H₆⁵⁺ as a triangle with its edges' midpoints: a lower bound from the local energy of a combination of Slater functions

An electron moves around these fixed nuclei, with positions (x, y, z) in bohr:
  1: charge 1 at (4.16, 0, 0)
  2: charge 1 at (−2.08, 3.6, 0)
  3: charge 1 at (−2.08, −3.6, 0)
  4: charge 1 at (1.04, 1.8, 0)
  5: charge 1 at (−2.08, 0, 0)
  6: charge 1 at (1.04, −1.8, 0)
E is the ground-state energy. In atomic units, without the constant repulsion between the nuclei, H = −∇²/2 + V, where V is the sum over the nuclei of −(charge)/(distance from the nucleus). Write Δ for ∇².
A variational calculation with many Gaussians gives E ≈ −1.9068 (computed). The task is to prove a lower bound without a basis set.

Terms that are alike share a coefficient, and are written as sums:
  Σ is over all the nuclei
  Σ_A is over nuclei 1, 2 and 3
  Σ_B is over nuclei 4, 5 and 6
  Σ_K is over the pairs (1, 4), (1, 6), (2, 4), (2, 5), (3, 5) and (3, 6), 3.6 apart
  Σ_L is over the pairs (4, 5), (4, 6) and (5, 6), 3.6 apart
  Σ_T is over the triples (1, 4, 6), (2, 4, 5) and (3, 5, 6)
  Σ_U is over the triple (4, 5, 6)
Inside a sum, a, b and d are the electron's distances from the first, second and third nucleus. So |∇a| = 1 and Δa = 2/a, and c = ∇a·∇b is the cosine of the angle between the directions to the two nuclei. Also r² = x² + y² + z².

For a positive function P, which may have cusps but no kink across a surface, the local energy of φ = P is
  W = Hφ/φ = V − ΔP/(2P).
For any state ψ, integration by parts gives ⟨ψ|H − W|ψ⟩ = ∫|∇ψ − ψ∇φ/φ|²/2 ≥ 0, so E ≥ inf W (Barta's inequality). If P is a linear combination of fixed functions, W ≥ a given bound is one linear constraint on the coefficients for each point, so the best bound comes from linear programs, and needs no integrals. Only a few constraints are active. Adding a multiple of f to P changes W at the rate ((V − W)f − Δf/2)/P. The sum of these rates, weighted by the active constraints' Lagrange multipliers, is the rate at which the best bound starts to change, so it gives the coefficient's sign. The exception is an f that outgrows P far away, as a negative coefficient would then make P negative. Limits are for ε → 0⁺. Where W diverges, the constraint is that its leading coefficient is not negative, and the rates are those of that coefficient. The rates use the printed coefficients. Multipliers and optimized values are only computed. The multipliers add up to 1, apart from those where W diverges, and negligible ones are left out. “Proved” means that P > 0 and W ≥ the bound were verified for all configurations by interval arithmetic on boxes, with 1/r as a coordinate far away, and with each pole bounded through its coefficient. Proved bounds are rounded down, and the gaps and their percentages come from the bounds and E as printed.

Far away, W tends to −k²/2 if P falls off as exp(−kr), so the bound can only approach E if k ≤ √(−2E) ≈ 1.95. Start with equal orbitals on all the nuclei, P = Σ(exp(−1.8a)). At a nucleus, W has a pole with coefficient 1.8/P minus the charge. For one nucleus of each kind:
  nucleus 1: P ≈ 1.003, coefficient 0.795
  nucleus 4: P ≈ 1.006, coefficient 0.789
No pole is negative, and E ≥ −2.93 is proved, which leaves a gap of 1.0 to the computed E. W is lowest at (0, 0, 0), 2.1 from nuclei 4, 5 and 6, which is constraint (1).

Each new term comes from a scan of simple ones, with exponents and constants sized from the variational calculation. Every candidate in turn is added, with all the coefficients roughly optimized, and is set aside if that fails or makes them very large. One of the rest is picked by how close its bound comes to the computed E, with a penalty for a long formula. The other candidates shown are sampled afterwards, favouring those that gain, but leaving out any that beat it or nearly tie. Pairs of the candidates shown are tried too, though some may be skipped. A pair is kept only if it looks clearly better than those tried that include the term picked and have no tiny coefficient. The search also tries dropping a term that it added earlier. These tries are reported only when they are adopted.

Round 1. About 70 candidates are tried for a term βf, including these:
  f = Σ_L((a − b)² exp(−0.9a − 0.9b)), Δf = Σ_L((4(a − b)/a − 1.8(a − b)²/a − 4(a − b)/b − 1.8(a − b)²/b + 4(1 − c) + 1.62(1 + c)(a − b)²) exp(−0.9a − 0.9b)).
  f = Σ_L((a + b)² exp(−0.9a − 0.9b)), Δf = Σ_L((4(a + b)/a − 1.8(a + b)²/a + 4(a + b)/b − 1.8(a + b)²/b + 4(1 + c) − 7.2(1 + c)(a + b) + 1.62(1 + c)(a + b)²) exp(−0.9a − 0.9b)). It outgrows P far away, so β ≥ 0.
  f = Σ_L(exp(−0.9a − 0.9b)), Δf = Σ_L((−1.8/a − 1.8/b + 1.62(1 + c)) exp(−0.9a − 0.9b)).
  f = Σ_T((a + b + d) exp(−0.6a − 0.6b − 0.6d)). It outgrows P far away, so β ≥ 0.
With all the coefficients optimized again:
  f | rate at (1) | best β | bound
  Σ_L((a − b)² exp(−0.9a − 0.9b)) | −2.9 | −0.27 | −2.64
  Σ_L((a + b)² exp(−0.9a − 0.9b)) | 19 | 0.64 | −2.19
  Σ_L(exp(−0.9a − 0.9b)) | 1.2 | 20 | −2.41
  Σ_T((a + b + d) exp(−0.6a − 0.6b − 0.6d)) | 2.1 | 3.5 | −2.12
Keep Σ_T((a + b + d) exp(−0.6a − 0.6b − 0.6d)), so that P = Σ(exp(−1.8a)) + β Σ_T((a + b + d) exp(−0.6a − 0.6b − 0.6d)).
With β = 3.4, E ≥ −2.13 is proved, which leaves a gap of 0.22.
At the optimum, the active constraint is:
  (1) (0.63, 1.11, 0.02), 0.80 from nucleus 4: multiplier 1

Round 2. About 70 candidates are tried for a term γf, including these:
  f = Σ_L((a + b)² exp(−0.9a − 0.9b)). It outgrows P far away, so γ ≥ 0.
  f = Σ_L((a + b) exp(−0.9a − 0.9b)), Δf = Σ_L((2/a − 1.8(a + b)/a + 2/b − 1.8(a + b)/b − 3.6(1 + c) + 1.62(1 + c)(a + b)) exp(−0.9a − 0.9b)).
  f = exp(−1.8√(5 + r²)), Δf = (3.24r²/(5 + r²) + 1.8r²/((5 + r²)√(5 + r²)) − 5.4/√(5 + r²)) exp(−1.8√(5 + r²)).
  f = Σ_K(exp(−0.36a − 1.44b)), Δf = Σ_K((−0.72/a − 2.88/b + 0.1296(17 + 8c)) exp(−0.36a − 1.44b)).
  f = Σ_K((a + b) exp(−0.9a − 0.9b)), Δf = Σ_K((2/a − 1.8(a + b)/a + 2/b − 1.8(a + b)/b − 3.6(1 + c) + 1.62(1 + c)(a + b)) exp(−0.9a − 0.9b)).
  f = Σ_A(exp(−3a)), Δf = Σ_A((9 − 6/a) exp(−3a)).
  f = Σ_A(a² exp(−1.8a)), Δf = Σ_A((6 − 10.8a + 3.24a²) exp(−1.8a)). It outgrows P far away, so γ ≥ 0.
With all the coefficients optimized again:
  f | rate at (1) | best γ | bound
  Σ_L((a + b)² exp(−0.9a − 0.9b)) | −0.036 | no gain (meaning under about 1% of what is left to gain)
  Σ_L((a + b) exp(−0.9a − 0.9b)) | 0.097 | 0.43 | −2.080
  exp(−1.8√(5 + r²)) | 0.00039 | 9.7 | −2.118
  Σ_K(exp(−0.36a − 1.44b)) | 0.0099 | 0.69 | −2.121
  Σ_K((a + b) exp(−0.9a − 0.9b)) | −0.045 | −0.30 | −2.110
  Σ_A(exp(−3a)) | −0.00015 | no gain
  Σ_A(a² exp(−1.8a)) | −0.039 | no gain
Keep Σ_L((a + b) exp(−0.9a − 0.9b)), so that P = Σ(exp(−1.8a)) + β Σ_T((a + b + d) exp(−0.6a − 0.6b − 0.6d)) + γ Σ_L((a + b) exp(−0.9a − 0.9b)).
With γ = 0.5 and β = 3, E ≥ −2.085 is proved, which leaves a gap of 0.18.
At the optimum, the active constraints are:
  (1) (−3.3, 0, 0), 1.2 from nucleus 5: multiplier 0.88
  (2) (0.6, 1, 0), 0.91 from nucleus 4: multiplier 0.12

Round 3. So far k = 1.8. Try other values in P = Σ(exp(−ka)) + β Σ_T((a + b + d) exp(−ka/3 − kb/3 − kd/3)) + γ Σ_L((a + b) exp(−0.5ka − 0.5kb)), with k/3 rounded up to two digits, optimizing the coefficients for each:
  k = 1.4: −2.072
  k = 1.5: −2.051
  k = 1.6: −2.025
  k = 1.8: −2.080
  k = 1.9: −2.166
Keep k = 1.6, so that P = Σ(exp(−1.6a)) + β Σ_T((a + b + d) exp(−0.54a − 0.54b − 0.54d)) + γ Σ_L((a + b) exp(−0.8a − 0.8b)).
With γ = 1 and β = 0.5, E ≥ −2.029 is proved, which leaves a gap of 0.12.

Round 4. About 70 candidates are tried for a term δf, including these:
  f = Σ_L(exp(−1.28a − 0.32b) + exp(−0.32a − 1.28b)), Δf = Σ_L((−2.56/a − 0.64/b + 0.1024(17 + 8c)) exp(−1.28a − 0.32b) + (−0.64/a − 2.56/b + 0.1024(17 + 8c)) exp(−0.32a − 1.28b)).
  f = z² exp(−1.6√(5 + r²))/(5 + r²), Δf = (2/(5 + r²) − 11.2z²/((5 + r²)√(5 + r²)) − 14z²/(5 + r²)² + 2.56r²z²/(5 + r²)² + 8r²z²/((5 + r²)²√(5 + r²)) + 8r²z²/(5 + r²)³) exp(−1.6√(5 + r²)).
  f = Σ_A(a exp(−1.6a)), Δf = Σ_A((2/a − 6.4 + 2.56a) exp(−1.6a)).
  f = Σ_L(exp(−1.6b)/(2 + a) + exp(−1.6a)/(2 + b)), Δf = Σ_L((−3.2/(a(2 + b)) + 2.56/(2 + b) − 2/(b(2 + b)²) + 3.2c/(2 + b)² + 2/(2 + b)³) exp(−1.6a) + (−3.2/(b(2 + a)) + 2.56/(2 + a) − 2/(a(2 + a)²) + 3.2c/(2 + a)² + 2/(2 + a)³) exp(−1.6b)).
With all the coefficients optimized again:
  f | best δ | bound
  Σ_L(exp(−1.28a − 0.32b) + exp(−0.32a − 1.28b)) | 0.76 | −1.979
  z² exp(−1.6√(5 + r²))/(5 + r²) | −8.6 | −2.009
  Σ_A(a exp(−1.6a)) | 0.35 | −2.019
  Σ_L(exp(−1.6b)/(2 + a) + exp(−1.6a)/(2 + b)) | 1.9 | −1.990
Keep Σ_L(exp(−1.28a − 0.32b) + exp(−0.32a − 1.28b)), so that P = Σ(exp(−1.6a)) + β Σ_T((a + b + d) exp(−0.54a − 0.54b − 0.54d)) + γ Σ_L((a + b) exp(−0.8a − 0.8b)) + δ Σ_L(exp(−1.28a − 0.32b) + exp(−0.32a − 1.28b)).
With δ = 0.8, γ = 1 and β = 1, E ≥ −1.982 is proved, which leaves a gap of 0.075.
At the optimum, the active constraints are:
  (1) (−2.6, 0.8, 0), 0.95 from nucleus 5: multiplier 0.841
  (2) (0.5, 0.8, 0), 1.1 from nucleus 4: multiplier 0.15
  (3) (0, 0, 0), 2.1 from nuclei 4, 5 and 6: multiplier 0.009

Round 5. About 70 candidates are tried for a term ηf, including these:
  f = Σ_K(exp(−1.6a − 0.8b)), Δf = Σ_K((−3.2/a − 1.6/b + 3.2 + 2.56c) exp(−1.6a − 0.8b)).
  f = Σ_B(a² exp(−6a)), Δf = Σ_B((6 − 36a + 36a²) exp(−6a)).
  f = Σ_K(ab exp(−0.8a − 0.8b)), Δf = Σ_K((2a/b + 2b/a − 1.6a(2 + c) − 1.6b(2 + c) + 2c + 1.28ab(1 + c)) exp(−0.8a − 0.8b)). It outgrows P far away, so η ≥ 0.
  f = Σ_B(a² exp(−3a)), Δf = Σ_B((6 − 18a + 9a²) exp(−3a)).
With all the coefficients optimized again:
  f | rates at (1), (2), (3) | weighted sum | best η | bound
  Σ_K(exp(−1.6a − 0.8b)) | 0.00078, −0.0031, −0.0024 | 0.00017 | no gain
  Σ_B(a² exp(−6a)) | −0.011, −0.0061, −0.00050 | −0.010 | −0.76 | −1.973
  Σ_K(ab exp(−0.8a − 0.8b)) | −0.027, −0.056, −0.020 | −0.031 | no gain
  Σ_B(a² exp(−3a)) | 0.095, 0.019, −0.026 | 0.083 | 0.31 | −1.963
Keep Σ_B(a² exp(−3a)), so that P = Σ(exp(−1.6a)) + β Σ_T((a + b + d) exp(−0.54a − 0.54b − 0.54d)) + γ Σ_L((a + b) exp(−0.8a − 0.8b)) + δ Σ_L(exp(−1.28a − 0.32b) + exp(−0.32a − 1.28b)) + η Σ_B(a² exp(−3a)).
With η = 0.3, δ = 0.8, γ = 1.19 and β = 1.14, E ≥ −1.965 is proved, which leaves a gap of 0.058.
At the optimum, the active constraints are:
  (1) (0, 0, 0), 2.1 from nuclei 4, 5 and 6: multiplier 0.35
  (2) (−1.5, 2.7, 0), 1.1 from nucleus 2: multiplier 0.25
  (3) (−2.4, 0.4, 0), 0.51 from nucleus 5: multiplier 0.21
  (4) (0.6, 1, 0), 0.91 from nucleus 4: multiplier 0.19

Round 6. About 60 candidates are tried for a term ζf, including these:
  f = Σ_L(exp(−0.8a − 1.6b) + exp(−1.6a − 0.8b)), Δf = Σ_L((−1.6/a − 3.2/b + 3.2 + 2.56c) exp(−0.8a − 1.6b) + (−3.2/a − 1.6/b + 3.2 + 2.56c) exp(−1.6a − 0.8b)).
  f = Σ_U((a + b + d) exp(−0.54a − 0.54b − 0.54d)).
  f = Σ_L(exp(−1.6b)/(5 + a) + exp(−1.6a)/(5 + b)), Δf = Σ_L((−3.2/(a(5 + b)) + 2.56/(5 + b) − 2/(b(5 + b)²) + 3.2c/(5 + b)² + 2/(5 + b)³) exp(−1.6a) + (−3.2/(b(5 + a)) + 2.56/(5 + a) − 2/(a(5 + a)²) + 3.2c/(5 + a)² + 2/(5 + a)³) exp(−1.6b)).
  f = Σ_L(exp(−1.6b)/(2 + a) + exp(−1.6a)/(2 + b)).
  f = Σ_U(exp(−0.54a − 0.54b − 0.54d)).
  f = exp(−1.6√(5 + r²)), Δf = (2.56r²/(5 + r²) + 1.6r²/((5 + r²)√(5 + r²)) − 4.8/√(5 + r²)) exp(−1.6√(5 + r²)).
  f = Σ_L((a − b)² exp(−0.8a − 0.8b)), Δf = Σ_L((4(a − b)/a − 1.6(a − b)²/a − 4(a − b)/b − 1.6(a − b)²/b + 4(1 − c) + 1.28(1 + c)(a − b)²) exp(−0.8a − 0.8b)).
With all the coefficients optimized again:
  f | rates at (1), (2), (3), (4) | weighted sum | best ζ | bound
  Σ_L(exp(−0.8a − 1.6b) + exp(−1.6a − 0.8b)) | −0.00023, −0.0070, −0.0099, 0.029 | 0.0016 | no gain
  Σ_U((a + b + d) exp(−0.54a − 0.54b − 0.54d)) | 0.065, −0.023, −0.051, 0.016 | 0.0093 | 1.4 | −1.953
  Σ_L(exp(−1.6b)/(5 + a) + exp(−1.6a)/(5 + b)) | −0.0146, −0.00953, 0.0390, −0.000749 | 0.00056 | no gain
  Σ_L(exp(−1.6b)/(2 + a) + exp(−1.6a)/(2 + b)) | −0.021, −0.015, 0.052, 0.0063 | 0.0010 | no gain
  Σ_U(exp(−0.54a − 0.54b − 0.54d)) | 0.017, −0.0034, −0.0073, 0.0075 | 0.0050 | 5.0 | −1.946
  exp(−1.6√(5 + r²)) | 0.021, −0.0021, −0.0051, 0.00061 | 0.0059 | 6.3 | −1.945
  Σ_L((a − b)² exp(−0.8a − 0.8b)) | −0.28, −0.068, 0.23, 0.061 | −0.055 | −0.33 | −1.950
Keep exp(−1.6√(5 + r²)), so that P = Σ(exp(−1.6a)) + β Σ_T((a + b + d) exp(−0.54a − 0.54b − 0.54d)) + γ Σ_L((a + b) exp(−0.8a − 0.8b)) + δ Σ_L(exp(−1.28a − 0.32b) + exp(−0.32a − 1.28b)) + η Σ_B(a² exp(−3a)) + ζ exp(−1.6√(5 + r²)).
With ζ = 6, η = 0.7, δ = 1.6, γ = 0.5 and β = 1.49, E ≥ −1.946 is proved, which leaves a gap of 0.039.

In all, P = Σ(exp(−1.6a)) + 1.49 Σ_T((a + b + d) exp(−0.54a − 0.54b − 0.54d)) + 0.5 Σ_L((a + b) exp(−0.8a − 0.8b)) + 1.6 Σ_L(exp(−1.28a − 0.32b) + exp(−0.32a − 1.28b)) + 0.7 Σ_B(a² exp(−3a)) + 6 exp(−1.6√(5 + r²))
gives E ≥ −1.946. The gap is 2.1% of the binding energy, −E.